Lower bounds from spin-reflection positivity for a C₁₀H₆ hydrocarbon with three squares in the Pariser–Parr–Pople model

The molecule is C₁₀H₆, with the SMILES C=C1C(=C)C2=C1C1=C2C=C1. Its 10 carbons, numbered in that order, have one π orbital each, and the 12 bonds are 1–2–3–4, 5–6–7–8–9–10, 2–6, 3–5, 5–8 and 7–10. The Hamiltonian is H = −t Σ hᵢⱼ + U Σ nᵢ↑nᵢ↓ + Σ Vᵢⱼ(nᵢ − 1)(nⱼ − 1), where hᵢⱼ = Σσ (c†ᵢσ cⱼσ + h.c.) hops along a bond. Here t = 2.4 eV and U = 8 eV. The geometry is idealized as flat, with bonds of 1.4 Å, regular rings and radial bonds from the rings. The last sum has each pair of atoms once. At r Å apart, Vᵢⱼ is the screened form U/(2√(1 + 0.6117r²)) rounded to 0.01 eV, which at the shortest distances gives 2.70 eV at 1.40 Å, 2.17 eV at 1.98 Å and 1.77 eV at 2.59 Å.

E(M) is the lowest energy of this finite lattice model with 10 π electrons and Sᶻ = M, that is, with total spin at least M. We certify these energies and the spin gap.

Bounds are rounded outwards (lower ones down, upper ones up), unless marked ≈. Differences and percentages come from the printed numbers.

Atoms 1, 3, 6, 8 and 10 form one sublattice, against five in the other, and we start from half the difference, M = 0. Exchange particles and holes for the down spins, with a sign on one sublattice. A state becomes a 252×252 matrix W, indexed by the occupations a of five up electrons and b of five down holes. H acts as L(W) = TW + WT + D∘W, where T is the spinless hopping, ∘ multiplies entries, and D(a, b) = ½Σᵢⱼ Vᵢⱼ(aᵢ − bᵢ)(aⱼ − bⱼ) with Vᵢᵢ = 8 eV. Moving one electron from atom 1 to 2 costs D = 8 − 2.7 = 5.3 eV. The matrix V has no eigenvalue below 4.53 eV, so the cross term −a·Vb is minus a Gram matrix.

Replacing a Hermitian W by |W| can't raise that term and changes no other, so some lowest state has W₀ ⪰ 0 (Lieb). If W ≻ 0 and L(W) ⪰ eW, then E(0) tr(W₀W) = tr(W₀L(W)) ≥ e tr(W₀W). This matrix form of Barta's bound needs only 252×252 factorizations for 63,504 amplitudes. The Hückel levels are ±6.438, ±4.394, ±2.206, ±1.717 and ±0.743 eV. W = 1 has L(W) = 2T, so the lowest five give e ≈ 2×(−15.498) = −30.996 eV. The best determinant found gives −18.03520 eV and a converged Lanczos vector −19.87339 eV. Errors below are measured from the latter, as shares of the correlation energy between the two, 1.83819 eV.

The matrix exp(−βT) is a projected spin-density-wave state, and multiplying its entries by exp(−gD), a Jastrow factor, keeps it positive (β and g are in 1/eV). With tr W² = 1 and δ = 10⁻⁷ added to the diagonal, the largest e and the Rayleigh quotient bracket E(0) (a dash is below −100):

β | g = 0 | g = 0.02 | g = 0.05 | g = 0.07 | g = 0.1
0.2 | [−22.6, −16.9] | [−22.7, −16.4] | [−23.4, −15.3] | [−23.9, −14.5] | [−24.6, −13.2]
0.4 | [–, −18.5] | [−55, −18.8] | [−21.1, −18.8] | [−21.4, −18.5] | [−22.2, −17.7]
0.5 | [–, −18.4] | [−78, −19.00] | [−23.4, −19.28] | [−20.9, −19.16] | [−21.6, −18.5]
1 | [–, −17.6] | [–, −18.5] | [−47, −19.39] | [−36, −19.62] | [−31, −19.51]
2 | [–, −17.1] | [–, −18.1] | [−97, −19.04] | [−80, −19.36] | [−66, −19.39]
5 | [–, −17.1] | [–, −18.0] | [–, −18.96] | [–, −19.29] | [–, −19.33]

The best lower bound here, at β = 0.5 and g = 0.07, errs by 56%, and the best upper bound, at β = 1 and g = 0.07, by 14%. The latter state's own lower bound is worse than that of W = 1. Lanczos vectors grown from W = 1 needn't be positive, so δ is tuned for their lower bounds.

steps | least eigenvalue of W | δ | E(0) ≥ | error | E(0) ≤ | error
4 | −0.03 | 0.1 | −24.21 | 236% | −16.990 | 157%
8 | −0.006 | 0.1 | −22.24 | 129% | −19.539 | 18%
12 | −0.003 | 0.1 | −23.50 | 197% | −19.857 | 0.89%
16 | −3×10⁻⁴ | 0.001 | −20.38 | 28% | −19.87279 | 0.033%
24 | 3×10⁻⁵ | 10⁻⁴ | −19.894 | 1.1% | −19.87338 | 0.00054%

After 75 Lanczos steps, W's eigenvalues begin 0.840, 0.325, 0.204, 0.193 and 0.165. With δ = 10⁻⁷ it proves −19.87341 ≤ E(0) ≤ −19.87339 eV, in 0.4 s. Other sectors go the same way.

M | size of W | free electrons | E(M) ≥ | E(M) ≤ | E(M) − E(M − 1)
0 | 252 | −30.996 | −19.8735 | −19.8733 | –
1 | 210 | −29.510 | −18.8925 | −18.8923 | [0.9808, 0.9812]
2 | 120 | −26.076 | −16.8442 | −16.8441 | [2.0481, 2.0484]
3 | 45 | −21.664 | −14.1737 | −14.1736 | [2.6704, 2.6706]
4 | 10 | −12.876 | −8.4506 | −8.4505 | [5.7230, 5.7232]
5 | 1 | 0.000 | 0.0000 | 0.0000 | [8.4505, 8.4506]

So the ground state is a singlet, and the lowest state of higher spin is 0.9808 to 0.9812 eV above it, against 1.486 eV for free electrons.